Stability against breakup of t μ⁺ p̄ π⁻

Four point charges move in continuous three-dimensional space, with H = Σ pᵢ²/2mᵢ + Σᵢ<ⱼ qᵢqⱼ/rᵢⱼ and ħ = 1. Particles 1 to 4 are t, p̄, π⁻, μ⁺, with charges +1, −1, −1, +1 and masses 26.58, 8.88, 1.321, 1 in muon masses, so that energies are in muonic hartree. Only Coulomb forces act, and nothing decays. E is the bottom of the spectrum, at zero total momentum. Labels such as 12 name groups of particles. Is there a bound state, and by how much?

All bounds are rounded outwards (lower ones down, upper ones up). Percentages come from the printed numbers and, except the first trial function's, are rounded down.

By the HVZ theorem the continuum starts at the lowest breakup into two fragments. A trial energy proves binding only against lower bounds on those. A fragment with no attraction counts as 0, and a pair with attraction −g/r and ν = 1/mᵢ + 1/mⱼ has −g²/(2ν). Triples are bounded below by a verified local energy (Barta) or by their pairs. Upper bounds come from Gaussians or from their own breakups. Rounded outwards:
12 (t p̄): g = 1, ν = 1/26.58 + 1/8.88, energy [−3.328122, −3.328121]
13 (t π⁻): g = 1, ν = 1/26.58 + 1/1.321, energy [−0.629228, −0.629227]
24 (p̄ μ⁺): g = 1, ν = 1/8.88 + 1, energy [−0.449393, −0.449392]
34 (π⁻ μ⁺): g = 1, ν = 1/1.321 + 1, energy [−0.284576, −0.284575]
123 (t p̄ π⁻): [−3.334080, −3.328121], not shown to be below its pair 12
124 (t p̄ μ⁺): [−3.333720, −3.328121], not shown to be below its pair 12
134 (t π⁻ μ⁺): [−0.630040, −0.629227], not shown to be below its pair 13
234 (p̄ π⁻ μ⁺): [−0.450285, −0.449392], not shown to be below its pair 24

The breakups are:
fragments | their charges | energy
12 + 34 | 0, 0 | [−3.612698, −3.612696]
124 + 3 | +1, −1 | [−3.333720, −3.328121]
123 + 4 | −1, +1 | [−3.334080, −3.328121]
13 + 24 | 0, 0 | [−1.078621, −1.078619]
134 + 2 | +1, −1 | [−0.630040, −0.629227]
234 + 1 | −1, +1 | [−0.450285, −0.449392]
14 + 23 | +2, −2 | 0
The lowest is 12 + 34.

A first trial function is exp(−Σ aᵢⱼrᵢⱼ²), with a₁₂ = 13, a₁₃ = 0.0030, a₂₄ = 0.0015, a₃₄ = 0.091 and the rest zero. Its kinetic energy is (3/2)Σaν ≈ (3/2)(13 × 0.1502 + 0.0030 × 0.7946 + 0.0015 × 1.113 + 0.091 × 1.757) ≈ 3.17. Each ⟨1/r⟩ is √(8/(πΩ)), where Ω is the pair's resistance in a network of conductances aᵢⱼ: Ω₁₂ = 0.07692, Ω₁₃ = 223.4, Ω₁₄ = 227.1, Ω₂₃ = 223.5, Ω₂₄ = 227.1, Ω₃₄ = 10.87. The potential energy is −5.754 − 0.1068 + 0.1059 + 0.1067 − 0.1059 − 0.4840 ≈ −6.24. The total, about −3.07, is 15% short of −3.612698.

Sums of such Gaussians, with every aᵢⱼ locally optimized as a random search adds terms, under a growing cap on their widths, give in ball arithmetic the upper bounds U. Margins are relative, and rounded down.
Gaussians | U | margin below −3.612698 | seconds
1 | −3.0636 | −15.2% | 0.2
3 | −3.5474 | −1.81% | 0.6
8 | −3.6043 | −0.233% | 1.7
20 | −3.611964 | −0.0204% | 3.6
60 | −3.612582 | −0.00322% | 7.2
200 | −3.612641 | −0.00158% | 23
With one Gaussian, this search's gain over the function above is lost in the rounding.

The best U stays 5.5×10⁻⁵ above the fragments' upper bound, with ⟨r₂₄⟩ = 99 in the last trial state. So no binding is found, though these bounds don't exclude it. A separate splitting of H into triples gives E ≥ −3.623, so the binding energy is at most 0.0104.